Anticommuting sets for a compass model in a field on an open chain of three sites

Each site has a spin ½ with Pauli matrices X, Y, Z, and a string is a product of these. Enclose the lowest eigenvalue E₀ of
  (a) H = −2Z₁Z₂ − 2X₂X₃ − X₁ − 2X₂ − X₃
  (b) H = −2X₁X₂ − 2Z₂Z₃ − Z₁ − Z₂ − Z₃
  (c) H = −2X₁X₂ − 2Z₂Z₃ − 2X₁ − X₂ − 2X₃ − Z₁ − Z₂ − Z₃

Bounds are rounded outwards (lower ones down, upper ones up). Percentages come from the rounded numbers as printed.

(a) Giving each term its own lowest eigenvalue, E₀ ≥ −8. These terms anticommute:
  Z₁Z₂ with X₂X₃, X₁, X₂
A sum Σ aP of mutually anticommuting strings squares to Σ a², so it is at least −√(Σ a²). Splitting the terms into such groups,
  −2Z₁Z₂ − 2X₂X₃ ≥ −√(4 + 4) = −2√2
  −X₁ − 2X₂ − X₃ ≥ −4 (term by term)
and E₀ ≥ −4 − 2√2 ≥ −6.8285.

Putting a = ⟨P⟩ gives Σ⟨P⟩² ≤ 1 on any such set. These inequalities can be added with weights, even where the sets overlap. The weighted sets
  1 × {Z₁Z₂, X₁}
  2 × {Z₁Z₂, X₂}
  1 × {X₃}
  2 × {Z₁Z₂, X₂X₃}
add up to 5⟨Z₁Z₂⟩² + 2⟨X₂X₃⟩² + ⟨X₁⟩² + 2⟨X₂⟩² + ⟨X₃⟩² ≤ 6. By Cauchy–Schwarz, with each squared coupling divided by its coefficient in that sum,
  ⟨H⟩² ≤ 6·(4/5 + 4/2 + 1 + 4/2 + 1) = 204/5,
so E₀ ≥ −6.3875.

For an upper bound, take these blocks side by side (unnormalized, with Z = 1 on ↑):
  3|↑↑⟩ + 2|↑↓⟩ + 2|↓↑⟩ + 3|↓↓⟩ on sites 1 and 2, with ⟨X₁⟩ = ⟨X₂⟩ = 12/13, ⟨Z₁Z₂⟩ = 5/13
  |↑⟩ + |↓⟩ on site 3, with ⟨X₃⟩ = 1
A term's mean is the product of its parts' means in the blocks. This gives ⟨H⟩ = −2·(5/13) − 2·(12/13) − 12/13 − 2·(12/13) − 1 = −83/13 ≤ −6.3846.

Hence −6.3875 ≤ E₀ ≤ −6.3846, a gap of 0.045% of the trial energy's depth below the spectrum's mean (at 0). Numerically (uncertified) E₀ ≈ −6.38516, so the lower bound has 81% of the slack.

(b) Term by term, E₀ ≥ −7. These terms anticommute:
  X₁X₂ with Z₂Z₃, Z₁, Z₂
Grouping the terms,
  −2X₁X₂ − 2Z₂Z₃ ≥ −√(4 + 4) = −2√2
  −Z₁ − Z₂ − Z₃ ≥ −3 (term by term)
and E₀ ≥ −3 − 2√2 ≥ −5.8285.

The weighted sets
  1 × {X₁X₂, Z₁}
  1 × {X₁X₂, Z₂}
  1 × {Z₃}
  2 × {X₁X₂, Z₂Z₃}
add up to 4⟨X₁X₂⟩² + 2⟨Z₂Z₃⟩² + ⟨Z₁⟩² + ⟨Z₂⟩² + ⟨Z₃⟩² ≤ 5. By Cauchy–Schwarz,
  ⟨H⟩² ≤ 5·(4/4 + 4/2 + 1 + 1 + 1) = 30,
so E₀ ≥ −√30 ≥ −5.4773.

For an upper bound, take the state:
  4|↑↑↑⟩ + |↓↓↑⟩ on sites 1, 2 and 3, with ⟨Z₁⟩ = ⟨Z₂⟩ = ⟨Z₂Z₃⟩ = 15/17, ⟨Z₃⟩ = 1, ⟨X₁X₂⟩ = 8/17
This gives ⟨H⟩ = −2·(8/17) − 2·(15/17) − 15/17 − 15/17 − 1 = −93/17 ≤ −5.4705.

Hence −5.4773 ≤ E₀ ≤ −5.4705, a gap of 0.12% of the trial energy's depth below the spectrum's mean (at 0). Numerically E₀ ≈ −5.47214, so the lower bound has 76% of the slack. In the numerical ground state the sets have Σ⟨P⟩² ≈ 1.00, 1.00, 1.00, 1.00. Equality in the bound would need, among other things, ⟨Z₂Z₃⟩ ≈ 0.91 and ⟨Z₁⟩ ≈ 0.91, where that state has 0.89 and 0.89.

(c) Term by term, E₀ ≥ −12. These terms anticommute:
  X₁X₂ with Z₂Z₃, Z₁, Z₂
  Z₂Z₃ with X₂, X₃
  X₁ with Z₁
  X₂ with Z₂
  X₃ with Z₃
Grouping the terms,
  −2X₁ − Z₁ ≥ −√(4 + 1) = −√5
  −X₂ − Z₂ ≥ −√(1 + 1) = −√2
  −2X₁X₂ − 2Z₂Z₃ ≥ −√(4 + 4) = −2√2
  −2X₃ − Z₃ ≥ −√(4 + 1) = −√5
and E₀ ≥ −3√2 − 2√5 ≥ −8.7148.

The weighted sets
  7 × {X₁, Z₁}
  4 × {X₂, Z₂}
  1 × {X₁X₂, Z₂}
  5 × {X₃, Z₃}
  7 × {X₁X₂, Z₂Z₃}
  3 × {Z₂Z₃, X₃}
add up to 8⟨X₁X₂⟩² + 10⟨Z₂Z₃⟩² + 7⟨X₁⟩² + 4⟨X₂⟩² + 8⟨X₃⟩² + 7⟨Z₁⟩² + 5⟨Z₂⟩² + 5⟨Z₃⟩² ≤ 27. By Cauchy–Schwarz,
  ⟨H⟩² ≤ 27·(4/8 + 4/10 + 4/7 + 1/4 + 4/8 + 1/7 + 1/5 + 1/5) = 10449/140,
so E₀ ≥ −8.6392.

For an upper bound, take these blocks side by side:
  4|↑⟩ + 3|↓⟩ on site 1, with ⟨X₁⟩ = 24/25, ⟨Z₁⟩ = 7/25
  6|↑↑⟩ + 2|↑↓⟩ + 3|↓↑⟩ + 2|↓↓⟩ on sites 2 and 3, with ⟨X₂⟩ = 44/53, ⟨Z₂⟩ = ⟨Z₂Z₃⟩ = 27/53, ⟨X₃⟩ = 36/53, ⟨Z₃⟩ = 37/53
This gives ⟨H⟩ = −2·(24/25)·(44/53) − 2·(27/53) − 2·(24/25) − 44/53 − 2·(36/53) − 7/25 − 27/53 − 37/53 ≤ −8.2090.

Hence −8.6392 ≤ E₀ ≤ −8.2090, a gap of 5.2% of the trial energy's depth below the spectrum's mean (at 0). Numerically E₀ ≈ −8.2455, so the lower bound has 92% of the slack. In the ground state the sets have Σ⟨P⟩² ≈ 0.99, 0.94, 0.92, 0.95, 0.87, 0.80. Equality in the bound would need, among other things, ⟨Z₂Z₃⟩ ≈ 0.63, ⟨Z₁⟩ ≈ 0.45 and ⟨X₃⟩ ≈ 0.78, where that state has 0.54, 0.29 and 0.71.